A donor in a flat parabolic wire and a perpendicular magnetic field

The confinement has ω_x = 2, and B = 2 lies along z. In effective atomic units and without spin, H = ½(p + A)² + 2x² − 1/r, with A = (0, 2x). Enclose E, the lowest level with odd parity under (x, y) → (−x, −y), in the 2D continuum.

Bounds, including intermediate ones, are rounded outwards (lower ones down, upper ones up), and each ε up to which W ≥ 0 is proved is rounded down. Gaps and percentages come from the printed numbers.

Expanded, H = H₀ − 1/r with H₀ = ½p² + 4x² + 2x p_y. Its normal modes have Ω⁴ − 8Ω² = 0, or Ω = 0 and 2.828. So its spectrum in the sector starts at E₀ ≈ 1.414.

By the diamagnetic inequality, 0.47(p + A)² − 1/r ≥ −2/0.94. The rest of H is at least 0.2521, so E ≥ −1.8756. Giving 0.235p² to the attraction puts its level n = 3/2 at −(2/9)/0.47. Then H₀ − 0.235p² has Ω⁴ − 4.24Ω² = 0, or Ω = 0 and 2.059, so it's at least 1.0295. Together, E ≥ 0.5566. From above, the trial function r e^(−λr) with n, m = 3/2, −1 has ⟨H⟩ = 0.5λ² − (2/3)λ − 1 + 10/λ², and λ = 2.3 gives E ≤ 2.0021.

To prove E ≥ ε, show that H − ε has no negative eigenvalue. For a share t of the kinetic energy, write H − ε = [t(p² + λ²)/2 − 1/r] + W. The bracket is diagonal in the Sturmians, which are Coulomb functions with the common exponent λ and ⟨1/r⟩ = 1. Its entries are tλn − 1, with n = radial nodes + |m| + ½, so only the first few are negative. If W ≥ 0, then W ≥ WP(PWP)⁻¹PW for any projector P (Aronszajn), and with P on a few Sturmians that leaves a finite matrix.

Now P takes all Sturmians with n ≤ N. The upper bound is Rayleigh–Ritz's in the same shells, with its own λ, and both are checked in interval arithmetic.
N | functions | λ | t | lower | upper | gap/binding | seconds, given λ
3/2 | 2 | 1.3 | 0.49 | 0.59 | 1.57 | 1.6 | 0.01
5/2 | 4 | 1.3 | 0.47 | 0.63 | 1.27 | 1.0 | 0.01
7/2 | 8 | 1.5 | 0.38 | 0.67 | 0.98 | 0.50 | 0.01
11/2 | 18 | 1.2 | 0.45 | 0.720 | 0.845 | 0.20 | 0.01
15/2 | 32 | 1.2 | 0.44 | 0.741 | 0.807 | 0.11 | 0.02
21/2 | 60 | 1 | 0.492 | 0.759 | 0.7940 | 0.056 | 0.03
29/2 | 112 | 1 | 0.483 | 0.774 | 0.7890 | 0.024 | 0.06
41/2 | 220 | 1 | 0.477 | 0.7827 | 0.78825 | 0.0089 | 0.2
57/2 | 420 | 1 | 0.475 | 0.7865 | 0.78822 | 0.0027 | 0.7
73/2 | 684 | 5 | 0.047 | 0.78820931 | 0.78820969 | 6.1e-7 | 1
With E₀ ≈ 1.414213562, the binding energy obeys 0.62600387 ≤ E₀ − E ≤ 0.62600426, and relative gaps use its lower end. The earlier lower bounds fall short of the best upper one by 426% (diamagnetic inequality) and 37% (shared kinetic energy). For a host like GaAs (mass 0.067, permittivity 12.5) the energy unit is 11.7 meV, so this level lies about 7.32 meV below E₀ at 13.5 T.

Keeping only the lowest angular momenta, at N = 41/2 and the same λ, with t searched afresh:
max abs(m) | its weight in ψ at N = 73/2 (uncertified) | lower | upper
1 | 0.8948 | 0.51 | 1.12
3 | 0.0804 | 0.759 | 0.91
5 | 0.0185 | 0.776 | 0.832
7 | 0.0046 | 0.7820 | 0.804
9 | 0.0013 | 0.7826 | 0.7939

At N = 41/2 and λ = 1, a small t leaves more Sturmians with tλn < 1, and a large t makes W ≥ 0 fail sooner:
t | 1/(tλ) | W ≥ 0 is proved up to ε = | lower
0.05 | 20.0 | 1.3534 | none found
0.1 | 10.0 | 1.2916 | 0.12
0.3 | 3.33 | 1.0332 | 0.725
0.477 | 2.10 | 0.7842 | 0.7827
0.48 | 2.08 | 0.7798 | 0.77980

The best Ritz function's moments (uncertified), with the first trial's in brackets, are ⟨1/r⟩ ≈ 0.994 (1.53), ⟨x²⟩ ≈ 0.238 (0.473), ⟨y²⟩ ≈ 1.83 (0.473) and ⟨L_z⟩ ≈ −0.143 (−1.00).

Other levels, bounded the same way:
sector | level | lower | upper | level − E ≥ | ≤
even m | 1 | −1.58887 | −1.58885 | −2.37708 | −2.37705

Varying B:
B | E₀ | binding at least | at most
0.7 | 1.059 | 0.42233 | 0.42238
1.4 | 1.221 | 0.51911 | 0.51915
2 | 1.414 | 0.62600 | 0.62601
2.8 | 1.720 | 0.77810 | 0.77812